A sum of squares for a compass model on an infinite decorated chain of three sites per cell

Each site has a spin ½ with Pauli matrices X, Y, Z, and a string is a product of these. H is the sum of h over all shifts of the site numbers by multiples of 3. Enclose the ground-state energy per cell, e₀, for
  (a) h = 4X₁X₃ + 2Z₁Z₄ + 4Y₂Y₃ + 4X₂X₅ + 3Z₂Z₆ + 3X₃X₆
  (b) h = 4Z₁Z₃ + 3X₁X₄ + 3X₂X₃ + 2Z₂Z₅ + 4Y₂Y₆ + 2X₃X₆

Bounds are rounded outwards (lower ones down, upper ones up). Unless stated otherwise, percentages come from the rounded numbers as printed.

(a) Giving each term its own lowest eigenvalue, e₀ ≥ −20. The aim is to write the energy as a constant plus squares A†A, whose means cannot be negative. H is unchanged by shifts. Average the ground state over them, and write ≃ between operators that then have equal means. In A†A, two strings with real coefficients leave a cross term only if they commute, and a relative factor i reverses that. Take
  A₁ = 12 + 5Z₁Z₄ + 10X₄X₆ + 4iX₄Y₅Z₆ − 3iZ₂X₄Y₆
    A₁†A₁ = 294 + 120Z₁Z₄ + 240X₄X₆ − 40Z₁Y₄Y₅Z₆ + 30Z₁Z₂Y₄Y₆ + 80Y₅Y₆ + 60Z₂Z₆ ≃ 294 + 120Z₁Z₄ + 240X₁X₃ − 40Z₁Y₄Y₅Z₆ + 30Z₁Z₂Y₄Y₆ + 80Y₂Y₃ + 60Z₂Z₆
  A₂ = 4 + 6Z₂Z₆ + 8Y₅Y₆ + iZ₁Y₄X₆ + 6iZ₂X₃Y₆ − 6iX₂Z₅Y₆
    A₂†A₂ = 189 + 48Z₂Z₆ + 64Y₅Y₆ − 12Z₁Z₂Y₄Y₆ + 72X₃X₆ + 16Z₁Y₄Y₅Z₆ + 96X₂X₅ ≃ 189 + 48Z₂Z₆ + 64Y₂Y₃ − 12Z₁Z₂Y₄Y₆ + 72X₃X₆ + 16Z₁Y₄Y₅Z₆ + 96X₂X₅
Let W = 2A₁†A₁ + 5A₂†A₂, and compare it with the energy term by term:
operator | coefficient in W | in 120h
X₁X₃ | 2·240 = 480 | 480
Z₁Z₄ | 2·120 = 240 | 240
Y₂Y₃ | 2·80 + 5·64 = 480 | 480
X₂X₅ | 5·96 = 480 | 480
Z₂Z₆ | 2·60 + 5·48 = 360 | 360
X₃X₆ | 5·72 = 360 | 360
Z₁Y₄Y₅Z₆ | 2·(−40) + 5·16 = 0 | 0
Z₁Z₂Y₄Y₆ | 2·30 + 5·(−12) = 0 | 0
1 | 2·294 + 5·189 = 1533 | 0
So 120h ≃ W − 1533. As ⟨W⟩ ≥ 0, e₀ ≥ −12.775.

For an upper bound, take these blocks side by side (unnormalized, with Z = 1 on ↑), repeated every six sites:
  4|↑↑↑⟩ + 4|↑↑↓⟩ + 5|↑↓↑⟩ + 5|↑↓↓⟩ − 5|↓↑↑⟩ − 5|↓↑↓⟩ − 4|↓↓↑⟩ − 4|↓↓↓⟩ on sites 2, 3 and 5, with ⟨X₂⟩ = ⟨X₂X₅⟩ = −40/41, ⟨Z₂⟩ = ⟨Z₃⟩ = ⟨Y₅⟩ = ⟨Z₅⟩ = 0, ⟨X₃⟩ = 40/41, ⟨X₅⟩ = 1, ⟨Y₂Y₃⟩ = −9/41
  2|↑↑↑⟩ − 2|↑↑↓⟩ − 2|↑↓↑⟩ + 2|↑↓↓⟩ + 3|↓↑↑⟩ − 2|↓↑↓⟩ − 3|↓↓↑⟩ + 2|↓↓↓⟩ on sites 4, 6 and 7, with ⟨Z₄⟩ = ⟨Z₄Z₇⟩ = −5/21, ⟨X₆⟩ = −1, ⟨Y₆⟩ = ⟨Z₆⟩ = 0, ⟨X₇⟩ = ⟨X₄X₆⟩ = −20/21, ⟨Z₇⟩ = 5/21
A term's mean is the product of its parts' means in the blocks. The terms of h and of its shift by 3 give e₀ ≤ [4·(−20/21)·(40/41) + 2·(5/21)·(−5/21) + 4·(−9/41) + 4·(−40/41) + 3·(40/41)·(−1) + 4·(−20/21) + 2·(−5/21) + 4·(−40/41) + 3·(−1)·(40/41)]/2 ≤ −11.3261.

Hence −12.775 ≤ e₀ ≤ −11.3261, a gap of 13% of the trial energy's depth below the spectrum's mean (at 0). A ring of 12 sites gives −11.988 (uncertified). Of the unrounded lower bound's slack in that ring, in shares rounded to add up, the squares in turn hold 40%, 60%.

(b) Term by term, e₀ ≥ −18. Average as before. Take
  A₁ = 9 + 2X₁X₄ + 8Z₄Z₆ + 4X₄X₇ − 4iY₂Z₄X₆ + 2iX₃Z₄Y₆ + 3iZ₄X₅Y₆
    A₁†A₁ = 194 + 36X₁X₄ + 144Z₄Z₆ + 72X₄X₇ + 16X₁X₇ − 16X₁Y₂Y₄X₆ + 8X₁X₃Y₄Y₆ + 12X₁Y₄X₅Y₆ + 64Y₂Y₆ + 32X₃X₆ + 48X₅X₆ − 32Y₂Y₄X₆X₇ + 16X₃Y₄Y₆X₇ + 24Y₄X₅Y₆X₇ + 12X₃X₅ ≃ 194 + 108X₁X₄ + 144Z₁Z₃ + 16X₁X₇ − 16X₁Y₂Y₄X₆ + 8X₁X₃Y₄Y₆ + 12X₁Y₄X₅Y₆ + 64Y₂Y₆ + 32X₃X₆ + 48X₂X₃ − 32Y₂Y₄X₆X₇ + 16X₃Y₄Y₆X₇ + 24Y₁X₂Y₃X₄ + 12X₃X₅
  A₂ = 8 + 3Z₂Z₅ + 4Y₂Y₆ + 2X₃X₆ + 3X₅X₆ − iX₁Y₄Z₆ − 2iY₄Z₆X₇
    A₂†A₂ = 107 + 48Z₂Z₅ + 64Y₂Y₆ + 32X₃X₆ + 48X₅X₆ + 12Z₂X₃Z₅X₆ + 8X₁Y₂Y₄X₆ + 16Y₂Y₄X₆X₇ + 12X₃X₅ − 4X₁X₃Y₄Y₆ − 8X₃Y₄Y₆X₇ − 6X₁Y₄X₅Y₆ − 12Y₄X₅Y₆X₇ + 4X₁X₇ ≃ 107 + 48Z₂Z₅ + 64Y₂Y₆ + 32X₃X₆ + 48X₂X₃ + 12Z₂X₃Z₅X₆ + 8X₁Y₂Y₄X₆ + 16Y₂Y₄X₆X₇ + 12X₃X₅ − 4X₁X₃Y₄Y₆ − 8X₃Y₄Y₆X₇ − 6X₁Y₄X₅Y₆ − 12Y₁X₂Y₃X₄ + 4X₁X₇
  A₃ = 6 + 3Z₁Z₃ + 4X₁X₄ − 2X₁X₇
    A₃² = 65 + 36Z₁Z₃ + 48X₁X₄ − 24X₁X₇ − 16X₄X₇ ≃ 65 + 36Z₁Z₃ + 32X₁X₄ − 24X₁X₇
  A₄ = 2Z₂Z₅ − 3X₃X₆ + 3X₅X₆ + iZ₁Y₃X₆
    A₄†A₄ = 23 − 12Z₂X₃Z₅X₆ − 18X₃X₅ + 6Z₁Z₃
Let W = A₁†A₁ + 2A₂†A₂ + A₃² + 2A₄†A₄:
operator | in W | in 48h
Z₁Z₃ | 144 + 36 + 2·6 = 192 | 192
X₁X₄ | 108 + 32 = 140 | 144
X₂X₃ | 48 + 2·48 = 144 | 144
Z₂Z₅ | 2·48 = 96 | 96
Y₂Y₆ | 64 + 2·64 = 192 | 192
X₃X₆ | 32 + 2·32 = 96 | 96
X₁X₇ | 16 + 2·4 − 24 = 0 | 0
X₁Y₂Y₄X₆ | −16 + 2·8 = 0 | 0
X₁X₃Y₄Y₆ | 8 + 2·(−4) = 0 | 0
X₁Y₄X₅Y₆ | 12 + 2·(−6) = 0 | 0
Y₂Y₄X₆X₇ | −32 + 2·16 = 0 | 0
X₃Y₄Y₆X₇ | 16 + 2·(−8) = 0 | 0
Y₁X₂Y₃X₄ | 24 + 2·(−12) = 0 | 0
X₃X₅ | 12 + 2·12 + 2·(−18) = 0 | 0
Z₂X₃Z₅X₆ | 2·12 + 2·(−12) = 0 | 0
1 | 194 + 2·107 + 65 + 2·23 = 519 | 0
So 48h ≃ W − 519 + 4X₁X₄. As ⟨W⟩ ≥ 0 and no string's mean exceeds 1 in size, e₀ ≥ (−519 − 4)/48 = −523/48 ≥ −10.8959.

For an upper bound, take these blocks side by side, repeated every six sites:
  5|↑↑↑⟩ + 6|↑↑↓⟩ − 7|↑↓↑⟩ − 4|↑↓↓⟩ + |↓↑↑⟩ + 4|↓↑↓⟩ − |↓↓↑⟩ − 3|↓↓↓⟩ on sites 2, 4 and 6, with ⟨X₂⟩ = 32/51, ⟨Z₂⟩ = 11/17, ⟨X₄⟩ = −16/17, ⟨X₆⟩ = 130/153, ⟨Y₂Y₆⟩ = −62/153, ⟨Z₄Z₆⟩ = −1/3
  3|↑↑↑⟩ − |↑↑↓⟩ + 4|↑↓↑⟩ − |↑↓↓⟩ − 4|↓↑↑⟩ + 7|↓↑↓⟩ − 6|↓↓↑⟩ + 5|↓↓↓⟩ on sites 5, 7 and 9, with ⟨X₅⟩ = −32/51, ⟨Z₅⟩ = −11/17, ⟨X₇⟩ = 16/17, ⟨X₉⟩ = −130/153, ⟨Y₅Y₉⟩ = −62/153, ⟨Z₇Z₉⟩ = −1/3
The terms of h and of its shift by 3 give e₀ ≤ [4·(−1/3) + 3·(16/17)·(−16/17) + 3·(32/51)·(−130/153) + 2·(11/17)·(−11/17) + 4·(−62/153) + 2·(−130/153)·(130/153) + 4·(−1/3) + 3·(−16/17)·(16/17) + 3·(−32/51)·(130/153) + 2·(−11/17)·(11/17) + 4·(−62/153) + 2·(130/153)·(−130/153)]/2 ≤ −9.4923.

Hence −10.8959 ≤ e₀ ≤ −9.4923, a gap of 15% of the trial energy's depth below the spectrum's mean (at 0). A ring of 12 sites gives −9.916. The squares hold 14%, 50%, 7%, 28%, and the leftover terms 1%.